A sum of squares for eight Majorana fermions with eight couplings

The γᵢ are Hermitian, with γᵢγⱼ + γⱼγᵢ = 2δᵢⱼ, and act on 16 states, of both fermion parities. A string is a Hermitian product such as iγ₁γ₂, and squares to 1. Enclose the lowest eigenvalue E₀ of
  (a) H = 2iγ₃γ₈ − 3iγ₅γ₆ − γ₁γ₂γ₃γ₆ − 2γ₁γ₃γ₇γ₈ − γ₁γ₄γ₆γ₈ − 2γ₁γ₅γ₆γ₇ − γ₃γ₄γ₆γ₈ + 2γ₄γ₅γ₆γ₇
  (b) H = 2iγ₃γ₈ + 4iγ₅γ₆ − 2γ₁γ₂γ₃γ₆ − 3γ₁γ₃γ₇γ₈ − γ₁γ₄γ₆γ₈ + 4γ₁γ₅γ₆γ₇ − 2γ₃γ₄γ₆γ₈ + 2γ₄γ₅γ₆γ₇

Bounds are rounded outwards (lower ones down, upper ones up). Unless stated otherwise, percentages come from the rounded numbers as printed.

(a) Giving each term its own lowest eigenvalue, E₀ ≥ −14. The aim is to write the energy as a constant plus squares A†A, whose means cannot be negative. Take
  A₁ = 6γ₁γ₂γ₃γ₆ − γ₃γ₄γ₆γ₈ − 6iγ₁γ₂γ₆γ₈ − 3γ₂γ₃γ₄γ₈
    A₁†A₁ = 82 − 12γ₁γ₂γ₄γ₈ + 72iγ₃γ₈ − 36γ₁γ₄γ₆γ₈
  A₂ = 4 + 9γ₄γ₅γ₆γ₇ − 8γ₁γ₃γ₄γ₅γ₆γ₈
    A₂†A₂ = 161 + 72γ₄γ₅γ₆γ₇ − 144γ₁γ₃γ₇γ₈
  A₃ = 3 − 3iγ₅γ₆ + iγ₁γ₂γ₃γ₅ + iγ₃γ₄γ₅γ₈
    A₃†A₃ = 20 − 18iγ₅γ₆ − 6γ₁γ₂γ₃γ₆ − 6γ₃γ₄γ₆γ₈ + 2γ₁γ₂γ₄γ₈
  A₄ = 9γ₆ − 8γ₁γ₅γ₇ + 4γ₄γ₅γ₇
    A₄†A₄ = 161 − 144γ₁γ₅γ₆γ₇ + 72γ₄γ₅γ₆γ₇
Let W = 2A₁†A₁ + A₂†A₂ + 12A₃†A₃ + A₄†A₄, and compare it with the energy term by term:
operator | coefficient in W | in 72H
iγ₃γ₈ | 2·72 = 144 | 144
iγ₅γ₆ | 12·(−18) = −216 | −216
γ₁γ₂γ₃γ₆ | 12·(−6) = −72 | −72
γ₁γ₃γ₇γ₈ | −144 | −144
γ₁γ₄γ₆γ₈ | 2·(−36) = −72 | −72
γ₁γ₅γ₆γ₇ | −144 | −144
γ₃γ₄γ₆γ₈ | 12·(−6) = −72 | −72
γ₄γ₅γ₆γ₇ | 72 + 72 = 144 | 144
γ₁γ₂γ₄γ₈ | 2·(−12) + 12·2 = 0 | 0
1 | 2·82 + 161 + 12·20 + 161 = 726 | 0
So 72H = W − 726. As ⟨W⟩ ≥ 0, E₀ ≥ −121/12 ≥ −10.0834.

For an upper bound, start from the state with γ₁γ₂γ₃γ₆ = γ₁γ₅γ₆γ₇ = γ₁γ₄γ₆γ₈ = γ₁γ₃γ₇γ₈ = 1. With c = cos θ and s = sin θ, U = exp(iθG/2) has U†PU = cP + i·sPG if P anticommutes with G. Apply U in turn for
  G = γ₁γ₂γ₃γ₅, c₁ = 3/5, s₁ = 4/5
  G = iγ₁γ₄, c₂ = 12/13, s₂ = −5/13
  G = γ₁γ₄γ₅γ₈, c₃ = 24/25, s₃ = 7/25
Only products of the fixed strings have nonzero means in the starting state, so ⟨iγ₃γ₈⟩ = −s₁c₃ − c₁s₃ = −117/125, ⟨iγ₅γ₆⟩ = s₁c₃ + c₁s₃ = 117/125, ⟨γ₁γ₂γ₃γ₆⟩ = c₁c₂c₃ − s₁c₂s₃ = 528/1625, ⟨γ₁γ₃γ₇γ₈⟩ = ⟨γ₁γ₅γ₆γ₇⟩ = c₂ = 12/13, ⟨γ₁γ₄γ₆γ₈⟩ = c₁c₃ − s₁s₃ = 44/125, ⟨γ₃γ₄γ₆γ₈⟩ = 0, ⟨γ₄γ₅γ₆γ₇⟩ = s₂ = −5/13. This gives ⟨H⟩ = 2·(−117/125) − 3·(117/125) − 528/1625 − 2·(12/13) − 44/125 − 2·(12/13) + 2·(−5/13) = −3191/325 ≤ −9.8184.

Hence −10.0834 ≤ E₀ ≤ −9.8184, a gap of 2.7% of the trial energy's depth below the spectrum's mean (at 0). Numerically (uncertified) E₀ ≈ −9.9322, so the lower bound has 57% of the slack. Of the unrounded lower bound's slack in the ground state, in shares rounded to add up, the squares in turn hold 26%, 3%, 48%, 23%.

(b) Term by term, E₀ ≥ −20. Take
  A₁ = 10 + 4iγ₃γ₈ − 4γ₁γ₂γ₃γ₆ + 3γ₄γ₅γ₆γ₇ + 4iγ₁γ₇ − γ₄γ₅γ₇γ₈
    A₁² = 158 + 80iγ₃γ₈ − 80γ₁γ₂γ₃γ₆ + 60γ₄γ₅γ₆γ₇ + 80iγ₁γ₇ − 20γ₄γ₅γ₇γ₈ + 24iγ₃γ₄γ₅γ₆γ₇γ₈ + 32γ₁γ₃γ₇γ₈ + 8γ₁γ₂γ₃γ₄γ₅γ₆γ₇γ₈
  A₂ = 11γ₁γ₅γ₆γ₇ + 2iγ₄γ₇ − 12γ₃γ₅γ₆γ₈ − γ₃γ₅γ₇γ₈
    A₂² = 270 − 264γ₁γ₃γ₇γ₈ + 22γ₁γ₃γ₆γ₈ − 48iγ₃γ₄γ₅γ₆γ₇γ₈
  A₃ = 8γ₆ − 4iγ₅ + γ₁γ₄γ₆ + 4γ₁γ₅γ₇ − γ₁γ₄γ₈ − 2γ₃γ₄γ₈
    A₃†A₃ = 102 + 64iγ₅γ₆ + 64γ₁γ₅γ₆γ₇ − 16γ₁γ₄γ₆γ₈ − 32γ₃γ₄γ₆γ₈ − 32iγ₁γ₇ + 8γ₄γ₅γ₆γ₇ − 4γ₁γ₃γ₆γ₈ + 8γ₄γ₅γ₇γ₈
Let W = 2A₁² + A₂² + 5A₃†A₃:
operator | in W | in 80H
iγ₃γ₈ | 2·80 = 160 | 160
iγ₅γ₆ | 5·64 = 320 | 320
γ₁γ₂γ₃γ₆ | 2·(−80) = −160 | −160
γ₁γ₃γ₇γ₈ | 2·32 − 264 = −200 | −240
γ₁γ₄γ₆γ₈ | 5·(−16) = −80 | −80
γ₁γ₅γ₆γ₇ | 5·64 = 320 | 320
γ₃γ₄γ₆γ₈ | 5·(−32) = −160 | −160
γ₄γ₅γ₆γ₇ | 2·60 + 5·8 = 160 | 160
iγ₁γ₇ | 2·80 + 5·(−32) = 0 | 0
γ₄γ₅γ₇γ₈ | 2·(−20) + 5·8 = 0 | 0
iγ₃γ₄γ₅γ₆γ₇γ₈ | 2·24 − 48 = 0 | 0
γ₁γ₂γ₃γ₄γ₅γ₆γ₇γ₈ | 2·8 = 16 | 0
γ₁γ₃γ₆γ₈ | 22 + 5·(−4) = 2 | 0
1 | 2·158 + 270 + 5·102 = 1096 | 0
So 80H = W − 1096 − 40γ₁γ₃γ₇γ₈ − 16γ₁γ₂γ₃γ₄γ₅γ₆γ₇γ₈ − 2γ₁γ₃γ₆γ₈. As ⟨W⟩ ≥ 0 and no string's mean exceeds 1 in size, E₀ ≥ (−1096 − 40 − 16 − 2)/80 = −14.425.

For an upper bound, start from the state with γ₁γ₂γ₃γ₆ = γ₁γ₄γ₆γ₈ = γ₁γ₃γ₇γ₈ = 1, γ₁γ₅γ₆γ₇ = −1. Apply U in turn for
  G = γ₁γ₂γ₆γ₈, c₁ = 3/5, s₁ = −4/5
  G = iγ₁γ₃γ₄γ₅γ₇γ₈, c₂ = 24/25, s₂ = 7/25
  G = iγ₁γ₃γ₄γ₅γ₆γ₈, c₃ = 24/25, s₃ = 7/25
Then ⟨iγ₃γ₈⟩ = s₁ = −4/5, ⟨iγ₅γ₆⟩ = s₁c₂ = −96/125, ⟨γ₁γ₂γ₃γ₆⟩ = c₁c₃ = 72/125, ⟨γ₁γ₃γ₇γ₈⟩ = c₃ = 24/25, ⟨γ₁γ₄γ₆γ₈⟩ = c₁c₂ = 72/125, ⟨γ₁γ₅γ₆γ₇⟩ = −c₂c₃ = −576/625, ⟨γ₃γ₄γ₆γ₈⟩ = s₂ = 7/25, ⟨γ₄γ₅γ₆γ₇⟩ = −s₃ = −7/25. This gives ⟨H⟩ = 2·(−4/5) + 4·(−96/125) − 2·(72/125) − 3·(24/25) − 72/125 + 4·(−576/625) − 2·(7/25) + 2·(−7/25) = −14.0864.

Hence −14.425 ≤ E₀ ≤ −14.0864, a gap of 2.4% of the trial energy's depth below the spectrum's mean (at 0). Numerically E₀ ≈ −14.2221, so the lower bound has 60% of the slack. The squares hold 38%, 17%, 23%, and the leftover terms 22%.